Gap of a valence-bond solid of spin 2

An infinite chain of sites A of spin 2 has H = Σhᵢ, with h = P(3) + 2P(4) on each bond, where P(J) projects two neighbours on total spin J. Bound the bulk gap Δ.

All bounds are rounded outwards (lower ones down, upper ones up). The percentage width comes from the printed bounds, as do the percentages after “at least”, which are rounded down.

The ground state Ω has n = 2 spin-½ singlets on AA, which caps J at 2, and is unique by the AKLT argument. With x = Sᵢ·Sᵢ₊₁:
AA: J = 0, 1, 2, 3, 4 has x = −6, −5, −3, 0, 4, so h = −(x + 6)(x + 5)(x + 3)(5x − 28)/2520

Upper bounds. The single mode ΣuᵢSᵢᶻΩ is orthogonal to Ω. Sᵢᶻ raises a bond's total spin J by at most 1, so the bond costs K|uᵢ − uᵢ₊₁|², with K the product of the top J's probability, the mean squared matrix element and the first penalty. Correlations are ⟨SᵢᶻSⱼᶻ⟩ = (Sᵢ+1)(Sⱼ+1)/3 times −n/(n+2) for each bond between.
bond | J: probability | squared element | K | −n/(n+2)
AA | 0: 1/5, 1: 9/20, 2: 7/20 | 2 → 3: 4/5 | 7/25 | −1/2
For uᵢ = (−1)ⁱ a cell has energy 28/25 and squared norm 8, so Δ ≤ 7/50. Optimizing a plane wave that alters Ω's matrix-product tensors on 1, 2, 3, 4 sites (6, 28, 122, 552 parameters, 4 s) gives Δ ≤ 7/50, 0.112, 0.1092, 0.1089 at a phase per cell of π. On 3 sites, waves with Sᶻ = 0, 1, 2 give 0.1092, 0.1092, 0.276.

On three sites the penalized spins of the two bonds overlap by 6j symbols. The lowest sectors of h₁ + h₂ with several states in which both bonds can be penalized:
sites | total spin | bond spins | overlaps | least nonzero level
AAA | 1 | 3 × 3 | [[1/5]] | 4/5
AAA | 2 | 3,4 × 3,4 | [[1/2,3√7/70], [3√7/70,1/70]] | (350E² − 865E + 336)(350E² − 1235E + 1056) = 0, E = 0.4827
AAA | 3 | 3,4 × 3,4 | [[7/10,√21/14], [√21/14,1/14]] | (70E² − 151E + 24)(70E² − 269E + 240) = 0, E = 0.1728
AAA | 4 | 3,4 × 3,4 | [[1/2,√77/14], [√77/14,3/14]] | (14E − 29)(14E² − 55E + 40) = 0, E = (55 − √785)/28
AAA | 5 | 3,4 × 3,4 | [[−1/2,√3/2], [√3/2,1/2]] | 5/2
Over all sectors, listed or not, the nonzero levels are at least 0.1727 on AAA. As H² ≥ Σ(hᵢ + hᵢ₊₁)² − Σhᵢ², and h² is at most its largest weight times h, H² ≥ γH holds with γ = 0.1727 + 0.1727 − 2, which is not positive.

Lower bounds. Let εₘ be the least nonzero level of m consecutive terms with open ends. Terms more than 1 apart commute, so their products are ≥ 0, and ‖h‖ ≤ 2. Squaring the block and adding its translates, as Knabe did, then gives Δ ≥ (mεₘ − 2)/(m − 1), which no length below makes positive. More flexibly, a semidefinite program makes Σᵢⱼhᵢhⱼ/(m − |i − j|) − γΣhᵢ/m + Y⊗1 − 1⊗Y ≥ 0 on the block, where Y acts on the excited states of m − 1 terms, within each total spin. Over all translates Y cancels and only distant products are missing, so H² ≥ γH and Δ ≥ γ.
m | largest matrix | εₘ ≥ | its total spin | unknowns in Y | γ | seconds
2 | 5 | 0.1727 | 3 | 2 | fails (≈ −0.75) | 0.03
3 | 17 | 0.1604 | 2 | 33 | fails (≈ −0.021) | 0.09
4 | 70 | 0.1402 | 3 | 552 | 0.1003 | 0.8
5 | 295 | 0.1407 | 2 | – | not run | 0.3

What mattered at m = 4. Each version of that inequality is limited by a worst block state (uncertified), whose products at distance 0, 1, … add up to about the best γ, in units of its energy. With Y = 0 it has 17, 33, 33, 17% of its energy on successive terms, whereas Y forces equal shares.
version | % of its energy in the leading parts of h | products by distance | γ
Y = 0 | P(3): 95, P(4): 5 | 1.052, −1.311, 0.161, 0.002 | none
no products beyond distance 1 | P(3): 90, P(4): 10 | 1.103, −1.322 | none
full | P(3): 96, P(4): 4 | 1.044, −1.111, 0.163, 0.004 | 0.1003

So 0.1003 ≤ Δ ≤ 0.1089, a width of 7.9% of the upper bound. The bound from the best explicit u above is too high by at least 28%. The level ε₅ exceeds Δ by at least 29%.